Frustrating spins 1 on an 8-site fragment of the triangular lattice

All 8 sites have spin s = 1. H = Σ J Sᵢ·Sⱼ over 14 bonds:
J = 1 on 1–2, 1–4, 2–5, 3–5, 4–5, 5–6, 5–7, 5–8
J = x on 2–3, 2–4, 3–6, 4–7, 6–8, 7–8
As x rises from 0, bound the first point x* at which the ground state's total spin changes.

Bounds are rounded outwards (lower ones down, upper ones up), and the intercepts and slopes of the states' lines are rounded up. Percentages come from the printed bounds.

Write H = A + xB. For x ≤ 0, Lieb–Mattis applies to the sublattices {1,5} and {2,3,4,6,7,8}, of spins 2×1 = 2 and 6×1 = 6, so S = 4. Let E be the lowest energy with S = 4, and F that of the other 8 sectors. Certified diagonalization (<0.1 s) gives, at x = 0:
S | multiplets | energy ≥ | slope ⟨B⟩ ≤
0 | 91 | −6.001 | −3.645
1 | 232 | −6.871 | −2.409
2 | 280 | −7.818 | −0.497
3 | 238 | −8.786 | 2.191
4 | 154 | −9.766 | 5.779
5 | 76 | −7.906 | 5.797
6 | 28 | −5.109 | 5.995
7 | 7 | 0.916 | 5.997
The one sector left out has energy ≥ 7.999.

Split B into solvable pieces, with S(…) summing spins:
  0.5 S₂·S(3,4) ≥ −0.5×1×(2 + 1) = −1.5; likewise S₄·S(2,7)
  0.5 S₃·S(2,6) ≥ −0.5×1×(2 + 1) = −1.5; likewise S₇·S(4,8)
  0.5 S₆·S(3,8) ≥ −0.5×1×(2 + 1) = −1.5; likewise S₈·S(6,7)
Pairs in several pieces get their full J: 2×0.5 = 1 on 2–3, 2–4, 3–6, 6–8 (and pairs equivalent by symmetry). So B ≥ −2×1.5 − 2×1.5 − 2×1.5 = −9. By Weyl, F ≥ −8.786 − 9x while E's state at x = 0 gives E ≤ −9.765 + 5.779x, so x* ≥ 0.979/14.779 ≥ 0.0662.

E and F are concave, so they lie above their chords and below their states' lines ⟨A⟩ + x⟨B⟩. The spin holds while one of E's lines is under F's chords, and has changed once one of F's lines is under E's chords. A coarse scan first finds the spin changed at x = 0.5, so start there.
x = 0.5: E ≥ −6.945 with line −9.641 + 5.395x, and F ≥ −8.386 (S = 1) with line −6.603 − 3.564x.
  −9.765 + 5.779x minus F's chord is −0.979 at 0 and 1.5105 at 0.5, so x* ≥ 0.5×0.979/2.4895 ≥ 0.196.
  S = 3's line from x = 0, −8.785 + 2.191x, minus E's chord is 0.981 at 0 and −0.7445 at 0.5, so x* ≤ 0.5×0.981/1.7255 ≤ 0.285.
x = 0.25: E ≥ −8.334 with line −9.75 + 5.669x, and F ≥ −8.259 (S = 3) with line −8.765 + 2.025x.
  [0, 0.25] is safe: at worst, at 0.25, −8.332 < −8.259.
  −9.75 + 5.669x minus F's chord is −0.07375 at 0.25 and 1.4705 at 0.5, so x* ≥ 0.25 + 0.25×0.07375/1.54425 ≥ 0.2619.
  −8.765 + 2.025x minus E's chord is 0.07525 at 0.25 and −0.8075 at 0.5, so x* ≤ 0.25 + 0.25×0.07525/0.88275 ≤ 0.2714.
x = 0.275: E ≥ −8.1916 with line −9.7457 + 5.6517x, and F ≥ −8.2085 (S = 3) with line −8.7603 + 2.0071x.
  −9.7457 + 5.6517x minus F's chord is −0.073775 at 0.25 and 0.0170175 at 0.275, so x* ≥ 0.25 + 0.025×0.073775/0.0907925 ≥ 0.2703.
  −8.7603 + 2.0071x minus E's chord is 0.075475 at 0.25 and −0.0167475 at 0.275, so x* ≤ 0.25 + 0.025×0.075475/0.0922225 ≤ 0.2705.

So 0.2703 ≤ x* ≤ 0.2705. The width is 0.074% of the lower end, and Weyl's bound reached 24% of that end. To first order in x, S = 3 would cross at (−8.786 + 9.766)/(5.779 − 2.191) ≈ 0.273. Classical spins start to cant near 0.271. Further diagonalization finds a ground state with S = 3 at x = 0.272; S = 1 at x = 0.5; S = 0 at x = 1; S = 1 at x = 1.5, 2 and 3; S = 0 at x = 5 and 10.